Order of two Bloch levels at X in an orthorhombic lattice with space group Pccm

A particle in the infinite continuum has H = −∇² + V, with

V = 0.2 C₁ − 0.2 C₂ − 0.2 C₃ + 0.4 C₄
C₁ = cos x
C₂ = cos y
C₃ = cos x cos y
C₄ = sin x sin y cos z

The coordinates are the phases bᵢ·r of the cell's reciprocal basis, so ∇² = ∂x² + 1.5∂y² + 0.5∂z², with energies in units of ħ²b₁²/2m. Reciprocal vectors G = (h, j, l) have integer entries, and |G|² = h² + 1.5j² + 0.5l².

At Bloch vector k = (1/2, 0, 0), sector A is even under (x, y, z) → (x, −y, z + π) and (x, y, −z), and odd under (−x, y, z + π). Sector B is even under (−x, y, z + π), (x, −y, z + π) and (−x, y, −z + π). Bound their lowest levels, E_A and E_B, and Δ = E_B − E_A.

Bounds are rounded outwards (lower ones down, upper ones up). Percentages and bounds on Δ come from the printed numbers.

Term by term V ≥ −(0.2×1 + 0.2×1 + 0.2×1 + 0.4×1) = −1, and subdividing the cell proves V ≥ v = −0.467.

Sector A has symmetrized waves of kinetic energy 0.25, 1.75, 2.25, …, of which nine are needed.

function | kinetic energy t | mean square
f₁ = sin(x/2) | 0.25 | 1/2
f₂ = sin(x/2) cos y | 1.75 | 1/4
f₃ = sin(3x/2) | 2.25 | 1/2
f₄ = cos(x/2) sin y cos z | 2.25 | 1/8
f₅ = sin(3x/2) cos y | 3.75 | 1/4
f₆ = cos(3x/2) sin y cos z | 4.25 | 1/8
f₇ = sin(5x/2) | 6.25 | 1/2
f₈ = sin(5x/2) cos y | 7.75 | 1/4
f₉ = cos(5x/2) sin y cos z | 8.25 | 1/8

C₁f₁ = −(1/2) f₁ + (1/2) f₃
C₂f₁ = f₂
C₃f₁ = −(1/2) f₂ + (1/2) f₅
C₄f₁ = (1/2) f₄ − (1/2) f₆
Vf₁ = −0.1 f₁ − 0.1 f₂ + 0.1 f₃ + 0.2 f₄ − 0.1 f₅ − 0.2 f₆
C₁f₃ = (1/2) f₁ + (1/2) f₇
C₂f₃ = f₅
C₃f₃ = (1/2) f₂ + (1/2) f₈
C₄f₃ = (1/2) f₄ − (1/2) f₉
Vf₃ = 0.1 f₁ − 0.1 f₂ + 0.2 f₄ − 0.2 f₅ + 0.1 f₇ − 0.1 f₈ − 0.2 f₉

So f₁ has energy θ = 0.25 − 0.1 = 0.15, and squared couplings (after normalization) w₂ = 0.1²/2 = 0.005, w₃ = 0.1² = 0.01, w₄ = 0.2²/4 = 0.01, w₅ = 0.1²/2 = 0.005 and w₆ = 0.2²/4 = 0.01. Orthogonal to f₁ and f₃, H ≥ t + v ≥ 1.75 − 0.467 = 1.283. So E = 0.1317 is a lower bound if the Schur complement of H − E on f₁ and f₃ is nonnegative. Each other function lowers that by at most the product of its couplings over t + v − E, which leaves 1/2 × [[a, b], [b, c]], with
a = 0.0183 − 0.005/1.1513 − 0.01/1.6513 − 0.005/3.1513 − 0.01/3.6513 ≥ 0.00357
c = 2.1183 − 0.005/1.1513 − 0.01/1.6513 − 0.02/3.1513 − 0.01/5.6513 − 0.005/7.1513 − 0.01/7.6513 ≥ 2.09777
|b| = |0.1 − 0.005/1.1513 − 0.01/1.6513 − 0.01/3.1513| ≤ 0.08643
As a > 0 and ac ≥ b², E_A ≥ 0.1317. From above, f₁ + u f₃ has energy (0.15 + 0.2 u + 2.25 u²)/(1 + u²), and u = −0.048 gives E_A ≤ 0.1453.

Sector B starts at t = 0.25, 1.75, 2.25, …, of which ten are needed.

function | t | mean square
g₁ = cos(x/2) | 0.25 | 1/2
g₂ = cos(x/2) cos y | 1.75 | 1/4
g₃ = cos(3x/2) | 2.25 | 1/2
g₄ = sin(x/2) sin y cos z | 2.25 | 1/8
g₅ = cos(3x/2) cos y | 3.75 | 1/4
g₆ = sin(3x/2) sin y cos z | 4.25 | 1/8
g₇ = cos(x/2) cos 2y | 6.25 | 1/4
g₈ = sin(x/2) sin 2y cos z | 6.75 | 1/8
g₉ = cos(3x/2) cos 2y | 8.25 | 1/4
g₁₀ = sin(3x/2) sin 2y cos z | 8.75 | 1/8

C₁g₁ = (1/2) g₁ + (1/2) g₃
C₂g₁ = g₂
C₃g₁ = (1/2) g₂ + (1/2) g₅
C₄g₁ = (1/2) g₄ + (1/2) g₆
Vg₁ = 0.1 g₁ − 0.3 g₂ + 0.1 g₃ + 0.2 g₄ − 0.1 g₅ + 0.2 g₆
C₁g₂ = (1/2) g₂ + (1/2) g₅
C₂g₂ = (1/2) g₁ + (1/2) g₇
C₃g₂ = (1/4) g₁ + (1/4) g₃ + (1/4) g₇ + (1/4) g₉
C₄g₂ = (1/4) g₈ + (1/4) g₁₀
Vg₂ = −0.15 g₁ + 0.1 g₂ − 0.05 g₃ + 0.1 g₅ − 0.15 g₇ + 0.1 g₈ − 0.05 g₉ + 0.1 g₁₀

Here θ = 0.25 + 0.1 = 0.35, and w₂ = 0.3²/2 = 0.045, w₃ = 0.1² = 0.01, w₄ = 0.2²/4 = 0.01, w₅ = 0.1²/2 = 0.005 and w₆ = 0.2²/4 = 0.01. Keeping g₁ and g₂, with E = 0.3044 below 2.25 − 0.467:
a = 0.0456 − 0.02/1.4786 − 0.005/2.9786 − 0.01/3.4786 ≥ 0.02752
c = 0.7728 − 0.0025/1.4786 − 0.005/2.9786 − 0.01125/5.4786 − 0.0025/5.9786 − 0.00125/7.4786 − 0.0025/7.9786 ≥ 0.76647
|b| = |−0.15 + 0.005/1.4786 + 0.005/2.9786| ≤ 0.14494
As a > 0 and ac ≥ b², E_B ≥ 0.3044. From above, g₁ + u g₂ has energy (0.35 − 0.3 u + 0.925 u²)/(1 + 0.5 u²), and u = 0.2 gives E_B ≤ 0.3206.

So far 0.1591 ≤ Δ ≤ 0.1889, which already puts A lower. Now let P project on a sector's n functions of least kinetic energy, listed above or not. Ritz's upper bound ignores the rest. Schur's lower bound keeps the couplings to them, but lowers V to −0.467 among them. Aronszajn's lowers W = V + 0.467 ≥ 0 to WP(PWP)⁻¹PW, and also bounds the second level, which Temple's inequality needs.

sector | n | Ritz (upper) | Schur | Aronszajn | Temple | (upper − best lower)/splitting | time
A | 1 | 0.150 | 0.129 | 0.130 | 0.115 | 12% | 5 ms
A | 5 | 0.1382 | 0.1339 | 0.1340 | 0.1283 | 2.4% | 5 ms
A | 13 | 0.134490 | 0.134460 | 0.134460 | 0.134352 | 0.017% | 6 ms
A | 31 | 0.13446283 | 0.13446224 | 0.13446225 | 0.13445802 | 0.00034% | 8 ms
B | 1 | 0.350 | 0.286 | 0.292 | 0.273 | 34% | 5 ms
B | 5 | 0.3106 | 0.3071 | 0.3071 | 0.3028 | 2.0% | 4 ms
B | 13 | 0.307606 | 0.307520 | 0.307521 | 0.307207 | 0.049% | 6 ms
B | 31 | 0.30752648 | 0.30752601 | 0.30752601 | 0.30752270 | 0.00027% | 7 ms

Hence 0.17306318 ≤ Δ ≤ 0.17306423, and A is lower. Among all the levels at this k (uncertified), E_A is band 1 and E_B is band 2.

First-order perturbation theory gives Δ = 0.2. Second order gives 0.15 − 0.005/1.5 − 0.02/2 − 0.005/3.5 − 0.01/4 ≈ 0.13274 for A, which is provably too low, by about 1.0% of |Δ|. For B it gives 0.35 − 0.045/1.5 − 0.02/2 − 0.005/3.5 − 0.01/4 ≈ 0.30607, which is provably too low, by about 0.84% of |Δ|.

Against E_B ≈ 0.30752603 (from a more precise calculation), at n = 13 the Ritz value, 0.30760541, is 0.00007938 too high and the Schur bound, 0.30752047, is 0.00000556 too low. The omitted part of the state has mean kinetic energy 7.9 and mean potential 0.03 (uncertified), where the bound assumes −0.467. Giving every omitted function the least of their kinetic energies, 6.75, makes the Schur bound 0.30750250, which multiplies its error by 4.2. Using the floor −1 instead makes the Schur bound 0.30751355, which multiplies its error by 2.2.